⁷⁰As in the p3/2–f5/2–p1/2 shell model with a contact force, spin 0

⁷⁰As is modelled as five protons and nine neutrons outside an inert ⁵⁶Ni core, in the finite basis of the orbits 1p3/2, 0f5/2 and 1p1/2 at ε = 0, 0.8 and 1.1 MeV. They interact only through the contact force −C b³ δ(r₁ − r₂), for oscillator orbitals of length b, with C = 120 MeV for pairs of isospin 0 and 80 MeV for isospin 1. Bound E, the lowest of the 836 levels with spin I = 0.

Bounds are rounded outwards (lower ones down, upper ones up). Gaps come from the printed numbers, and each set of other percentages is rounded to sum to 100%, counting any unlisted rest.

Diagonal elements of the interaction V, in MeV:
p3/2–p3/2, J = 0…3: −2.88, −2.59, −0.58, −2.59
p3/2–f5/2, J = 1…4: −2.96, −1.17, −0.61, −1.17 (T = 0) and 0, −0.19, 0, −0.63 (T = 1)
p3/2–p1/2, J = 1, 2: −4.32, −2.59 (T = 0) and 0, −1.15 (T = 1)
f5/2–f5/2, J = 0…5: −2.92, −2.38, −0.67, −1.33, −0.28, −2.08
f5/2–p1/2, J = 2, 3: −0.66, −1.64 (T = 0) and −0.66, 0 (T = 1)
p1/2–p1/2, J = 0, 1: −1.44, −2.16
Between J = 0 pairs in p3/2, f5/2, p1/2, V ≈ [−2.88, −1.34, −2.04; −1.34, −2.92, −0.95; −2.04, −0.95, −1.44].

Average over all determinants of protons (p3/2)⁴ (f5/2)¹, neutrons (p3/2)⁴ (f5/2)⁵. Pair counts times means of the unrounded V, isospin 0 then 1, are 10·(−2.5929) + 18·(−0.9603) for p3/2–p3/2, 12·(−1.2322) + 36·(−0.2738) for p3/2–f5/2 and (35/12)·(−1.8761) + (145/12)·(−0.5837) for f5/2–f5/2. With Σε = 4.8, this centroid, taken without regard to spin, is −75.58.

H is the sum over 91 pairs of V + (ε₁ + ε₂)/13, whose lowest eigenvalues, with their (J, T), are at least −6.789 (1, 0), −5.331 (0, 1), −3.915 (1, 0), −2.762 (3, 0), −2.561 (2, 0) and −2.451 (3, 0). So E ≥ 91·(−6.789) ≥ −617.80. By Yang's bound one pair state holds at most 14·12/(2·24) = 7/2 pairs, so filling the multiplets gives E ≥ (21/2)·(−6.789) + (21/2)·(−5.331) + (21/2)·(−3.915) + (49/2)·(−2.762) + (35/2)·(−2.561) + (35/2)·(−2.451) ≥ −323.75.

Minimizing ⟨H⟩ over two-body density matrices that obey necessary conditions gives a lower bound. Coupled to good angular momentum, the matrix has 63 entries, with ⟨I²⟩ = 0 and ⟨T²⟩ ≥ 6. D, Q and G require ⟨O†O⟩ ≥ 0 for O = aa, a†a† and a†a, and T1 and T2 require ⟨O†O + OO†⟩ ≥ 0 for a†a†a† and a†a†a, in blocks labelled by the rank and isospin of O. Where a row's optimum clearly violates a block not yet imposed, one is named. The last row gives up isospin averaging, to fix exactly Z = 5 valence protons.
conditions | blocks, largest size | E ≥ | gap | violated eigenvalue | time
D | 10, 5 | −374.19 | 1610% | G(1, 0): −14 | 30 ms
DQ | 20, 5 | −213.80 | 692% | G(1, 0): −4.0 | 30 ms
DG | 22, 8 | −111.10 | 103% | Q(2, 0): −0.17 | 60 ms
DQG | 32, 8 | −108.18 | 87% | T2(3/2, 1/2): −0.21 | 0.1 s
+T1 | 45, 22 | −106.12 | 75% | T2(3/2, 1/2): −0.10 | 0.3 s
+T2 | 60, 66 | −102.58 | 55% | – | 1 s
+sharp Z | 64, 130 | −99.01 | 34% | – | 20 s
From above, diagonalization (20,564 states, 17 s) gives −93.04. So −99.01 ≤ E ≤ −93.04 MeV, with the lower bound from the +sharp Z row, whose own certificate isn't printed. Gaps to that upper bound are shares of 17.46 MeV, the trial state's gain below the centroid.

In the trial state, the DQG certificate's squares make up its gap of 15.14 MeV (G 78%, Q 17%, D 5%). Of its 12 G blocks, these matter most. Listed, from unrounded values, are the lowest eigenvalue at the DQ optimum, the MeV lost if the block is dropped, its squares' value in the trial state, and the main transitions in its leading square (where that is well determined).
block | eigenvalue | loss | value | transitions
(1, 0) | −4.00 | 6.3 | 2.21 | –
(1, 1) | −1.40 | 4.6 | 3.77 | 29% p3/2→p3/2, 27% p1/2→p3/2, 24% p3/2→p1/2
(3, 0) | −3.25 | 4.4 | 2.33 | 84% f5/2→f5/2, 7% f5/2→p1/2, 7% f5/2→p3/2
(2, 0) | −3.60 | 3.0 | 0.93 | 55% f5/2→p1/2, 21% f5/2→p3/2, 12% p1/2→f5/2
(4, 0) | −1.50 | 0.68 | 0.84 | 80% f5/2→p3/2, 18% p3/2→f5/2
(2, 1) | −0.88 | 0.56 | 1.32 | 30% p1/2→p3/2, 21% p3/2→p3/2, 17% f5/2→p1/2
(0, 1) | −1.30 | 0.060 | 0.05 | 70% p3/2→p3/2, 21% p1/2→p1/2, 9% f5/2→f5/2
(3, 1) | −0.78 | 0.034 | 0.35 | 46% f5/2→p1/2, 34% f5/2→f5/2, 8% f5/2→p3/2

The orbits' occupations (uncertified), and the number of pairs in the fullest J = 0 isotriplet:
optimum | p3/2 | f5/2 | p1/2 | pairs
DQ | 4.37 | 7.63 | 2.00 | 29.97
DQG | 6.32 | 4.59 | 3.09 | 2.96
+T1 | 6.69 | 4.02 | 3.29 | 2.93
+T2 | 7.48 | 2.87 | 3.65 | 2.92
diagonalization | 6.93 | 3.19 | 3.88 | 2.85

The lowest level of each of these spins, with the same H, has these two lower bounds and upper bound:
I | DQG | +T2, proton number fixed exactly | E ≤
0 | −108.18 | −99.01 | −93.04
1 | −108.26 | −98.85 | −95.54
2 | −108.10 | −98.49 | −95.67
3 | −107.74 | −97.86 | −95.78
4 | −107.10 | −96.93 | −94.70
5 | −106.22 | −95.64 | −93.63
6 | −105.11 | −93.88 | −92.16
These figures can't order I = 0, 1, 2 or 4 against I = 3. Above the I = 3 level, I = 5 lies at 0.14 to 4.23 and I = 6 lies at 1.90 to 5.70 MeV.